Classical Heisenberg spins on the centred square lattice, with J₁, J₂, J₂′ and J₃

The infinite centred square lattice consists of the integer points (x, y), of type A where x + y is even and B where it is odd, with metric R² = x² + y². Each site has a classical unit vector S in three dimensions, and H = Σ J Sᵢ·Sⱼ, counting each pair once, with couplings labelled by symmetry class.

class | R² | example | pairs per site
1 | 1 | (0,0) to (1,0), A–B | 2
2 | 2 | (0,0) to (1,1), A–A | 1
2′ | 2 | (1,0) to (0,1), B–B | 1
3 | 4 | (0,0) to (2,0), A–A | 1

Bound the ground-state energy per site, E₀, for (J₁, J₂, J₂′, J₃) = (−5, −3, 2, 2), (−4, 1, 3, 2), (−5, 2, 1, 2) and (4, 2, 2, 1).

Decimal bounds are rounded outwards (lower ones down, upper ones up). Gaps come from the printed bounds.

The Luttinger–Tisza method relaxes |S| = 1 on every site to ⟨|S|²⟩ = 1 on average. The energy is then a quadratic form in Fourier modes, so E₀ ≥ min λ(k), where λ is the lowest eigenvalue of Λ = ½ Σ J e^(ik·r), summed over the separations r from one sublattice to another. Here k·r = ux + vy, and the sublattices are those of (0,0) and (1,0). The nonzero upper entries are
Λ₁₁ = 2J₂ cos u cos v + J₃(cos 2u + cos 2v)
Λ₁₂ = J₁(cos u + cos v)
Λ₂₂ = 2J₂′ cos u cos v

Symmetric points of the zone, with some exact eigenvalues, are:
k₁ = (0°, 0°)
k₂ = (180°, 0°): −2J₂′, 2J₃ − 2J₂
k₃ = (90°, 90°): −2J₃, 0

For (−5, −3, 2, 2), in terms of each class's mean C = ⟨Sᵢ·Sⱼ⟩, the energy per site is E = −10C₁ − 3C₂ + 2C₂′ + 2C₃ ≥ −17. A squared sum of the spins a, b, c, … of a cluster is never negative, and averaging it over the cluster's symmetry images constrains these means. Brackets give the classes of its pairs. Elaborate squares can do better than simple ones, but are listed only where they match the best bound from λ.
On the straight row a (0,0), b (1,0), c (2,0) [ab, bc in class 1; ac in 3], ⟨|a − 2b + c|²⟩ = 6 − 8C₁ + 2C₃, so L₁ = 3 − 4C₁ + C₃ ≥ 0.
On the right triangle a (0,0), b (1,0), c (0,1) [ab, ac in 1; bc in 2′], ⟨|2a − b − c|²⟩ = 6 − 8C₁ + 2C₂′, so L₂ = 3 − 4C₁ + C₂′ ≥ 0.
On the square a (1,−1), b (0,0), c (2,0), d (1,1) [ab, ac, bd, cd in 2; ad, bc in 3], ⟨|b + c − a − d|²⟩ = 4 − 8C₂ + 4C₃, so L₃ = 1 − 2C₂ + C₃ ≥ 0. So E + 9 = (1/2)L₁ + 2L₂ + (3/2)L₃ ≥ 0.
In floating point, λ = −9.4403, −4, −4 at the symmetric points. The least found is −9.4403, at k₁. That is weaker than the bound so far. The eigenvector at (0°, 0°) would need |S|² = (1.29, 0.71) on the sublattices.
Lyons and Kaplan fix ⟨|S|²⟩ on each type of site, so a shift of Λ’s diagonal that sums to zero costs unit spins nothing. Adding 3 on A and −3 on B lifts the least λ to −9, at k₁.
Collinear spins at azimuth k·r + φ on the site at r (one φ for each sublattice), with k = (0°, 0°), φ = (0°, 0°), all at polar angle 90° (as whenever none is given), have C = (1, 1, 1, 1) and E = −9. So E₀ = −9. Relative to the size of the upper bound, the gaps were 89% (bonds) and 0 (squares).

For (−4, 1, 3, 2), E = −8C₁ + C₂ + 3C₂′ + 2C₃ ≥ −14.
On the sites of L₂, L₄ = ⟨|b + c − a|²⟩ = 3 − 4C₁ + 2C₂′ ≥ 0.
On the centred square a (1,−1), b (0,0), c (1,0), d (2,0), e (1,1) [ac, bc, cd, ce in 1; ab, ad, be, de in 2; ae, bd in 3], L₅ = ⟨|a + b − c + d + e|²⟩ = 5 − 8C₁ + 8C₂ + 4C₃ ≥ 0. So E + 107/16 = (3/4)L₃ + (11/8)L₄ + (5/16)L₅ + (1/4)(1 + C₂′) ≥ 0.
Here λ = −2, −6, −4 at the symmetric points. The least found is −6, at k₂. A grid of N steps along each reciprocal period misses at most B(2π/N)²/8, where B sums bounds on Λ's second derivatives in those phases. With B = 14, the grids N = 8, 64, 8192 (refined only where needed, in interval arithmetic) each have the least λ = −6, and so prove E₀ ≥ −7.1, −6.017, −6.0001. The eigenvector at (180°, 0°) would need |S|² = (0, 2) on the sublattices.
Adding −99/100 on A and 99/100 on B lifts the least λ to −5.0100, at k₂. With B = 14, the grid N = 8192 has the least λ = −5.0100, and so proves E₀ ≥ −5.0101.
Coplanar spins with k = (180°, 90°), φ = (0°, 180°) have C = (1/2, 0, 0, 0) and E = −4. Noncoplanar spins, optimized in the 36-site cell with periods (2,2), (−8,10) (directions not listed), have C = (0.03902, 0.03015, −0.94798, −0.93969) and E ≤ −5.0053. So −5.0101 ≤ E₀ ≤ −5.0053. The gaps were 180% (bonds), 34% (squares), 20% (Luttinger–Tisza) and 0.096% (Lyons–Kaplan).

For (−5, 2, 1, 2), E = −10C₁ + 2C₂ + C₂′ + 2C₃ ≥ −15.
On the square a (0,0), b (1,0), c (0,1), d (1,1) [ab, ac, bd, cd in 1; ad in 2; bc in 2′], ⟨|a − b − c + d|²⟩ = 4 − 8C₁ + 2C₂ + 2C₂′, so L₆ = 2 − 4C₁ + C₂ + C₂′ ≥ 0.
On the sites of L₅, ⟨|a + b − 2c + d + e|²⟩ = 8 − 16C₁ + 8C₂ + 4C₃, so L₇ = 2 − 4C₁ + 2C₂ + C₃ ≥ 0.
On the sites of L₁, L₈ = ⟨|a − b + c|²⟩ = 3 − 4C₁ + 2C₃ ≥ 0. So E + 6 = (1/2)L₁ + L₆ + (1/2)L₇ + (1/2)L₈ ≥ 0.
Here λ = −5.4403, −2, −4 at the symmetric points. The least found is −5.6105, at k = (38.4°, 38.4°). With B = 17, the grids N = 8, 64, 8192 have the least λ = −5.5887, −5.6101, −5.6105, and so prove E₀ ≥ −6.9, −5.631, −5.6106. The eigenvector there would need |S|² = (0.86, 1.14) on the sublattices.
Adding −11/20 on A and 11/20 on B lifts the least λ to −5.5714, at k = (44.4°, 44.4°). With B = 17, the grid N = 8192 has the least λ = −5.5714, and so proves E₀ ≥ −5.5715.
Coplanar spins with k = (44.4°, 44.4°), φ = (0°, 0°) have C = (0.71447, 0.51047, 0.51047, 0.02094) and E ≤ −5.5714. So −5.5715 ≤ E₀ ≤ −5.5714. The gaps were 169% (bonds), 7.7% (squares), 0.70% (Luttinger–Tisza) and 0.0018% (Lyons–Kaplan, all from the grid and rounding).

For (4, 2, 2, 1), E = 8C₁ + 2C₂ + 2C₂′ + C₃ ≥ −13.
On a (0,0), b (1,0), c (0,1), d (1,1), e (2,2) [ab, ac, bd, cd in 1; ad, de in 2; bc in 2′; be, ce in a further class 4, with R² = 5; ae in a further class 5, with R² = 8], ⟨|a + 2b + 2c + 2d − e|²⟩ = 14 + 24C₁ + 8C₂′ − 8C₄ − 2C₅, so 7 + 12C₁ + 4C₂′ − 4C₄ − C₅ ≥ 0. On a (0,0), b (1,0), c (2,0), d (0,1), e (1,1), f (0,2) [ab, ad, bc, be, de, df in 1; ae, ce, ef in 2; bd in 2′; ac, af in 3; bf, cd in 4; cf in 5], ⟨|2a + 2b + c + 2d + 2e + f|²⟩ = 18 + 40C₁ + 16C₂ + 8C₂′ + 8C₃ + 8C₄ + 2C₅, so 9 + 20C₁ + 8C₂ + 4C₂′ + 4C₃ + 4C₄ + C₅ ≥ 0. Adding these two cancels C₄ and C₅ and leaves 16 + 32C₁ + 8C₂ + 8C₂′ + 4C₃ ≥ 0, or L₉ = 4 + 8C₁ + 2C₂ + 2C₂′ + C₃ ≥ 0. So E + 4 = L₉ ≥ 0.
Here λ = −3.0623, −4, −2 at the symmetric points. The least found is −4, at k₂.
Coplanar spins with k = (90°, 0°), φ = (0°, 180°) have C = (−1/2, 0, 0, 0) and E = −4. So E₀ = −4. The gaps were 225% (bonds) and 0 (squares).